Which of P, Q, G, T1 and T2 are needed: 6 electrons in 6 orbitals of [O=CHO···CH₃···H]⁻ with C1 1.52 Å from O5 and 2.27 Å from H9

The reacting complex [O=CHO···CH₃···H]⁻, with C1 1.52 Å from O5 and 2.27 Å from H9, in a straight line. Bond lengths in Å: C1–H3, C1–H4 1.08. We keep 6 electrons in 6 delocalized RHF/6-31G orbitals, named by their main parts, and freeze the other 28. Filled in the mean field: 1 = σ(C1–H3) + σ(C1–H4), 2 = σ(C1–H3) − σ(C1–H4), 3 = s(H9). Empty: 4 = σ*(C1–O5), 5 = σ*(C1–H3) + σ*(C1–H4), 6 = σ*(C1–H3) − σ*(C1–H4).

H = Σ h_pq E_pq + ½ Σ (pq|rs)(E_pq E_rs − δ_qr E_ps), where E_pq = a_p†a_q + b_p†b_q, and a and b annihilate up and down electrons. Our bounds are for this finite model, defined by these rounded integrals, with h_pq = h_qp, (pq|rs) = (qp|rs) = (rs|pq) and all others zero. Repulsion integrals under 8 were replaced by their mean field. All energies are in millihartree.
h11 = −2660, h22 = −2344, h33 = −1488, h44 = −1621, h55 = −1617, h66 = −1543, h13 = 45, h14 = 77, h15 = −253, h26 = −130, h34 = 85, h35 = 15, h45 = 74
(11|11) = 613, (11|22) = 538, (11|33) = 252, (11|44) = 466, (11|55) = 555, (11|66) = 521, (22|22) = 535, (22|33) = 239, (22|44) = 448, (22|55) = 502, (22|66) = 525, (33|33) = 514, (33|44) = 241, (33|55) = 241, (33|66) = 235, (44|44) = 596, (44|55) = 434, (44|66) = 463, (55|55) = 538, (55|66) = 503, (66|66) = 545
(12|12) = 144, (13|13) = 8, (14|14) = 42, (15|15) = 114, (16|16) = 54, (24|24) = 19, (25|25) = 71, (26|26) = 119, (34|34) = 28, (45|45) = 32, (46|46) = 20, (56|56) = 115
(11|13) = −30, (11|14) = −17, (11|15) = 90, (11|26) = 26, (11|34) = −40, (11|35) = −13, (11|45) = −17, (22|13) = −27, (22|15) = 40, (22|26) = 42, (22|34) = −40, (22|35) = −8, (22|45) = −12, (33|13) = 24, (33|14) = −20, (33|15) = 12, (33|34) = 65, (33|35) = 18, (33|45) = −8, (44|13) = −25, (44|14) = 16, (44|15) = 108, (44|26) = 110, (44|34) = −57, (44|35) = −14, (44|45) = 10, (55|13) = −26, (55|14) = −14, (55|15) = 58, (55|34) = −35, (55|35) = −11, (55|45) = −15, (66|13) = −26, (66|15) = 38, (66|26) = 51, (66|34) = −41, (66|35) = −9, (66|45) = −10
(12|16) = −36, (12|23) = −15, (12|24) = 11, (12|25) = −60, (12|46) = 18, (12|56) = 115, (13|14) = −9, (13|15) = −9, (13|26) = −8, (13|34) = 9, (14|26) = 8, (14|45) = 33, (15|26) = 82, (15|34) = −13, (15|35) = −10, (15|45) = −8, (16|25) = 56, (16|56) = −49, (23|56) = −10, (24|46) = 17, (25|56) = −70, (26|34) = −16, (46|56) = 11

We want the energy E of the lowest singlet to within 0.5. In which order should the standard conditions be added, and which make others redundant? The variational 2-RDM (two-electron reduced density matrix) lower bound, or bootstrap, is a semidefinite program. Its unknowns are the one- and two-body moments (expectation values), and it minimizes ⟨H⟩ under conditions that the true state meets. The moments that it finds, the minimizer, need not be those of any state. They can be taken real, and averaged over spin rotations and the changes of orbitals' signs that leave H unchanged. They obey the sum rules ⟨N⟩ = 6, ⟨E_pq N⟩ = 6⟨E_pq⟩ and ⟨S²⟩ = 0, with ⟨b_p†a_q S₊⟩ = 0 since S₊ = Σ a_p†b_p annihilates a singlet. The usual conditions are ⟨O†O⟩ ≥ 0 for every O that removes two electrons (the P condition), adds two (Q) or moves one (G), and each splits into a singlet and a triplet block by the spin of O. We start with Q alone. We leave aside doublet T2, which is by far the largest block. At each step we try several further conditions, and keep the cheapest that meets the target, or else the cheapest that gains at least half as much as the best.

For orbital 1, say, α1 = a1†a1, β1 = b1†b1, α1′ = 1 − α1, n1 = E11, m1 = 2 − n1, S1 is its spin, and z1, s1 and d1 project on zero, single and double occupation. A configuration lists the number of electrons in each orbital. The upper bound comes from a trial state, here the lowest singlet eigenvector, at −7544.076. Its main configurations, with their weights rounded down, are 222000 98.0%, 112011 0.66%, 202002 0.47%, 022020 0.32%, 202020 0.18%, 022002 0.06%. Numbers are computed in floating point unless they are called proved. Proved bounds are rounded outwards. Unproved energies and gains can be off by 1 in their last digit, as we round them so that they add up. Working uses the printed numbers, an expectation value given without working uses the unrounded moments, and a 0 may be a small number rounded.

Step 1. Q alone gives −8947.812, which leaves a gap of 1403.736. We show a few of the moments, rounded, in units of 10⁻³. We mostly pick ones that differ a lot from the trial state's, or that a test below depends on.
moment | meaning | trial state | minimizer
d5 | orbital 5 doubly occupied | 5 | 869
d6 | orbital 6 doubly occupied | 5 | 965
n4 | electrons in σ*(C1–O5) | 3 | 1882
n6 | electrons in orbital 6 | 18 | −935
S5·S6 | spin correlation of orbital 5 and orbital 6 | −5 | 2103
E65² | a pair from orbital 5 to orbital 6 | 9 | −5596
E52E56 | electrons from orbital 2 to orbital 5 and from orbital 6 to orbital 5 | 0 | 612
Against the trial state, the minimizer changes the terms of H that move no electrons by −475.76. Among the others, it saves most on moving a pair from orbital 5 to orbital 6 (−644.56).
With K = n4 + n5 + n6 electrons excited, ⟨K(K − 1)⟩/⟨K⟩ would be 1 for double excitations alone. It is 1.02 in the trial state and 2.53 in the minimizer, whose excitations come in larger bunches.

To find the numbered tests, we scan thousands of simple inequalities at the minimizer, and pick a few that it breaks, favouring short ones with a large estimated gain.

(1) W = S4·S5 − S5·S6 vanishes unless orbital 5 has an unpaired electron. If only orbital 4 has one too, W ≥ −¾, and if only 6 has, W ≥ −¼. If both have, W is 0 in the quartet and ±½√3 in the doublets. So, rounding down, W ≥ −⅞ s5.
⟨⅞ s5 + S4·S5 − S5·S6⟩ = ⅞(−2569) + (−170) − 2103 ≈ −4521, which is impossible. The trial state gives 10.9.

Erdahl's T1 condition is ⟨O†O + OO†⟩ ≥ 0 for any sum O of products of three annihilators. The three-body terms cancel. T2 is like T1, but for products of a creator followed by two annihilators. Doublet or quartet limits O to that spin.
A condition's cost is its number of Lagrange multipliers: one for an equation or inequality, and r(r + 1)/2 for each spin block with r rows, which makes 2034 for P, Q and G. Its least eigenvalue is that of its matrix at the current minimizer, in the moments' units, with a row for each distinct product of operators. Its gain is the rise in the bound when we add it and solve again.
condition | cost | least eigenvalue | gain
singlet P | 231 | −1960 | 1326.328
triplet P | 120 | −500 | 750.121
singlet G | 666 | −5915 | 1390.937
triplet G | 666 | −2958 | 1343.156
doublet T1 | 2485 | −1978 | 1391.679
quartet T1 | 210 | −500 | 756.260
quartet T2 | 4095 | −2958 | 1393.260
We keep triplet P, and the gap falls to 653.615.

Step 2.
moment | meaning | trial state | minimizer
d5 | orbital 5 doubly occupied | 5 | −63
n5 | electrons in orbital 5 | 17 | 29
S4·S5 | spin correlation of σ*(C1–O5) and orbital 5 | 0 | −848
S5·S6 | spin correlation of orbital 5 and orbital 6 | −5 | 713
E65² | a pair from orbital 5 to orbital 6 | 9 | −2424
⟨K(K − 1)⟩/⟨K⟩ is 1.54, against 1.02 in the trial state.

(2) This tests the amplitude for moving a pair from orbital 5 to orbital 6 with the T1 operators u = a2a5b5 and v = a2a6b6, writing (u,v) for ⟨u†v + vu†⟩.
(u,u) = ⟨α2α5β5 + α2′α5′β5′⟩ = ⟨½ m2 + d5 − ½ m2n5⟩ = ½(74) + (−63) − ½(50) = −51, which is already impossible
(v,v) = ⟨α2α6β6 + α2′α6′β6′⟩ = ⟨½ m2 + d6 − ½ m2n6⟩ = ½(74) + 660 − ½(52) = 671
(u,v) = ⟨a6†b6†b5a5⟩ = ⟨½ E65²⟩ = ½(−2424) = −1212
For O = 4u + 3v, (O,O) = 16(−51) + 9(671) + 24(−1212) = −23865, which is impossible. The trial state gives 262.

(3) The spin of σ*(C1–O5) can couple to orbital 5 only while that holds one electron, and S4·S5 is −¾ in a singlet and ¼ in a triplet. So S4·S5 ≥ −¾ s5.
⟨¾ s5 + S4·S5⟩ = ¾(155) + (−848) ≈ −732, which is impossible. The trial state gives 5.2.

condition | cost | least eigenvalue | gain
singlet P | 231 | −989 | 590.250
singlet G | 666 | −2212 | 643.347
triplet G | 666 | −1375 | 593.917
doublet T1 | 2485 | −994 | 643.317
quartet T1 | 210 | −16 | 6.299
quartet T2 | 4095 | −1377 | 645.123
The last addition has cut the gain of quartet T1 from 756.260 to 6.299. We keep singlet P, and the gap falls to 63.365.

Step 3.
moment | meaning | trial state | minimizer
m3 | holes in s(H9) | 2 | 82
m1n6 | holes in orbital 1 times electrons in orbital 6 | 10 | 91
S3·S4 | spin correlation of s(H9) and σ*(C1–O5) | −1 | −57
E62² | a pair from orbital 2 to orbital 6 | −137 | −316
E51E62 | electrons from orbital 1 to orbital 5 and from orbital 2 to orbital 6 | −104 | −601
⟨K(K − 1)⟩/⟨K⟩ is 3.70, against 1.02 in the trial state.

(4) This tests the amplitude for moving a pair from orbital 2 to orbital 6 with the G operators u = a1†a5, v = a2†a6 and w = b6†b2.
⟨u†u⟩ = ⟨α1′α5⟩ = ⟨¼ m1n5 − ⅓ S1·S5⟩ = ¼(91) − ⅓(0) = 22.75
⟨v†v⟩ = ⟨α2′α6⟩ = ⟨¼ m2n6 − ⅓ S2·S6⟩ = ¼(91) − ⅓(0) = 22.75
⟨w†w⟩ = ⟨β2β6′⟩ = ⟨1 − ½ m2 − ½ n6 + ¼ m2n6 − ⅓ S2·S6⟩ = 1000 − ½(46) − ½(46) + ¼(91) − ⅓(0) ≈ 977
⟨u†v⟩ = ⟨−a1†a6†a5a2⟩ = ⟨−⅙ E12E65 + ⅙ E62E15⟩ = −⅙(0) + ⅙(0) = 0
⟨u†w⟩ = ⟨a5†b6†b2a1⟩ = ⟨⅓ E51E62 + ⅙ E61E52⟩ = ⅓(−601) + ⅙(285) ≈ −153
⟨v†w⟩ = ⟨a6†b6†b2a2⟩ = ⟨½ E62²⟩ = ½(−316) = −158
For O = 4u + 4v + w, ⟨O†O⟩ = 16(22.75) + 16(22.75) + 977 + 32(0) + 8(−153) + 8(−158) = −783, which is impossible. The trial state gives 470.

(5) This tests the amplitude for moving two electrons from orbitals 1 and 2 to orbitals 5 and 6 with the T1 operators u = a1a2b6, v = a1b2a6 and w = a5a6b6.
(u,u) = ⟨α1α2β6 + α1′α2′β6′⟩ = ⟨½ n6 + ¼ m1m2 − ¼ m1n6 − ¼ m2n6 + ⅓ S1·S2 − ⅓ S1·S6 − ⅓ S2·S6⟩ = ½(46) + ¼(94) − ¼(91) − ¼(91) + ⅓(−2) − ⅓(0) − ⅓(0) ≈ 0.3
(v,v) = ⟨α1β2α6 + α1′β2′α6′⟩ = ⟨½ n6 + ¼ m1m2 − ¼ m1n6 − ¼ m2n6 − ⅓ S1·S2 + ⅓ S1·S6 − ⅓ S2·S6⟩ = ½(46) + ¼(94) − ¼(91) − ¼(91) − ⅓(−2) + ⅓(0) − ⅓(0) ≈ 1.7
(w,w) = ⟨α5α6β6 + α5′α6′β6′⟩ = ⟨1 − ½ n5 − n6 + d6 + ½ n5n6⟩ = 1000 − ½(46) − 46 + 27 + ½(94) = 1005
(u,v) = ⟨−a2†b6†b2a6⟩ = ⟨⅔ S2·S6⟩ = ⅔(0) = 0
(u,w) = ⟨a5†a6†a2a1⟩ = ⟨⅙ E51E62 − ⅙ E61E52⟩ = ⅙(−601) − ⅙(285) ≈ −148
(v,w) = ⟨−a5†b6†b2a1⟩ = ⟨−⅓ E51E62 − ⅙ E61E52⟩ = −⅓(−601) − ⅙(285) ≈ 153
For O = 5u − 5v + w, (O,O) = 25(0.3) + 25(1.7) + 1005 − 50(0) + 10(−148) − 10(153) = −1955, which is impossible. The trial state gives 626.

condition | cost | least eigenvalue | gain
singlet G | 666 | −354 | 57.609
triplet G | 666 | −17 | 4.201
doublet T1 | 2485 | −66 | 54.451
quartet T1 | 210 | −63 | 19.672
quartet T2 | 4095 | −77 | 56.139
The last addition has raised the gain of quartet T1 from 6.299 to 19.672. We keep singlet G, and the gap falls to 5.756.

Step 4. The unit is now 10⁻⁴.
moment | meaning | trial state | minimizer
m1m2 | holes in orbital 1 times holes in orbital 2 | 71 | 290
m1n6 | holes in orbital 1 times electrons in orbital 6 | 95 | 277
n5n6 | electrons in orbital 5 times electrons in orbital 6 | 70 | 293
E51² | a pair from orbital 1 to orbital 5 | −1137 | −1652
E62² | a pair from orbital 2 to orbital 6 | −1373 | −1860
Against the trial state, the minimizer changes the terms of H that move no electrons by +4.13. Among the others, it saves most on moving a pair from orbital 1 to orbital 5 (−5.87), then a pair from orbital 2 to orbital 6 (−5.79).
⟨K(K − 1)⟩/⟨K⟩ is 2.51, against 1.02 in the trial state.

(6) This tests the amplitude for moving a pair from orbital 2 to orbital 6 with the T1 operators u = a1a6b6, v = b2a5a6 and w = a1a2b2.
(u,u) = ⟨α1α6β6 + α1′α6′β6′⟩ = ⟨½ m1 + d6 − ½ m1n6⟩ = 46
(v,v) = ⟨β2α5α6 + β2′α5′α6′⟩ = ⟨½ m2 − ¼ m2n5 − ¼ m2n6 + ¼ n5n6 − ⅓ S2·S5 − ⅓ S2·S6 + ⅓ S5·S6⟩ = 13
(w,w) = ⟨α1α2β2 + α1′α2′β2′⟩ = ⟨1 − ½ m1 − m2 + z2 + ½ m1m2⟩ = 9937
(u,v) = ⟨a1†b6†b2a5⟩ = ⟨⅙ E12E65 + ⅓ E62E15⟩ = 22
(u,w) = ⟨a6†b6†b2a2⟩ = ⟨½ E62²⟩ = −930
(v,w) = ⟨a5†a6†a2a1⟩ = ⟨⅙ E51E62 − ⅙ E61E52⟩ = 121
For O = 12u − 7v + w, (O,O) = 144(46) + 49(13) + 9937 − 168(22) + 24(−930) − 14(121) = −10512, which is impossible. The trial state gives 5054.

(7) This tests the amplitude for moving a pair from orbital 2 to orbital 6 with the T2 operators u = b2†a1a6, v = b6†a5a6 and w = b6†a1a2.
(u,u) = ⟨α1β2′α6 + α1′β2α6′⟩ = ⟨½ m1 − ¼ m1m2 − ¼ m1n6 + ¼ m2n6 + ⅓ S1·S2 + ⅓ S1·S6 + ⅓ S2·S6⟩ = 29
(v,v) = ⟨α5α6β6′ + α5′α6′β6⟩ = ⟨½ n6 − d6 + ⅔ S5·S6⟩ = −6, which is already impossible
(w,w) = ⟨α1α2β6′ + α1′α2′β6⟩ = ⟨1 − ½ m1 − ½ m2 − ½ n6 + ¼ m1m2 + ¼ m1n6 + ¼ m2n6 + ⅓ S1·S2 + ⅓ S1·S6 + ⅓ S2·S6⟩ = 9923
(u,v) = ⟨−a1†b6†b2a5⟩ = ⟨−⅙ E12E65 − ⅓ E62E15⟩ = −22
(u,w) = ⟨−a6†b6†b2a2⟩ = ⟨−½ E62²⟩ = 930
(v,w) = ⟨a5†a6†a2a1⟩ = ⟨⅙ E51E62 − ⅙ E61E52⟩ = 121
For O = 14u + 9v − w, (O,O) = 196(29) + 81(−6) + 9923 + 252(−22) − 28(930) − 18(121) = −18641, which is impossible. The trial state gives 6190.

condition | cost | least eigenvalue | gain
triplet G | 666 | −118 | 3.428
doublet T1 | 2485 | −98 | 5.077
quartet T1 | 210 | −11 | 0.493
quartet T2 | 4095 | −116 | 5.479
We keep quartet T2, and the gap falls to 0.277.

That meets the target. Have later blocks made earlier ones redundant? We try without each, as long as one of P, Q and G stays whole to keep the moments bounded.
without | cost saved | gap
singlet Q | 231 | 1.419
triplet Q | 120 | 0.300
triplet P | 120 | 0.277
singlet P | 231 | 0.378
singlet G | 666 | 7.226
quartet T2 | 4095 | 5.756
We drop singlet P, the most costly that the target can spare.

without | cost saved | gap
triplet P | 120 | 0.384
singlet G | 666 | 8.492
quartet T2 | 4095 | 10.268
We drop triplet P.

without | cost saved | gap
singlet G | 666 | 10.476
quartet T2 | 4095 | 12.799
The target needs each of these.

T2′ extends T2 by letting each of its two squares add its own single annihilators, on any of the same orbitals, to O.
We are left with singlet Q, triplet Q, singlet G and quartet T2, which cost 5112 and leave 0.384. For comparison, P, Q and G leave 2.328, and all nine blocks leave 0.169. Adding all of T2′ to those, at a cost of 30201, would leave 0.018.

For the conditions that we kept, the Lagrange multipliers write H as a constant plus terms with nonnegative expectation values (a sum-of-squares certificate, too long to print). Rounding them and the trial state, checking in exact arithmetic and rounding the result outwards proves −7544.461 ≤ E ≤ −7544.076.
Evaluating the certificate in the trial state shows where the remaining gap is, rounded so as to add up: 0.051 in singlet Q, 0.003 in triplet Q, 0.107 in singlet G and 0.223 in quartet T2.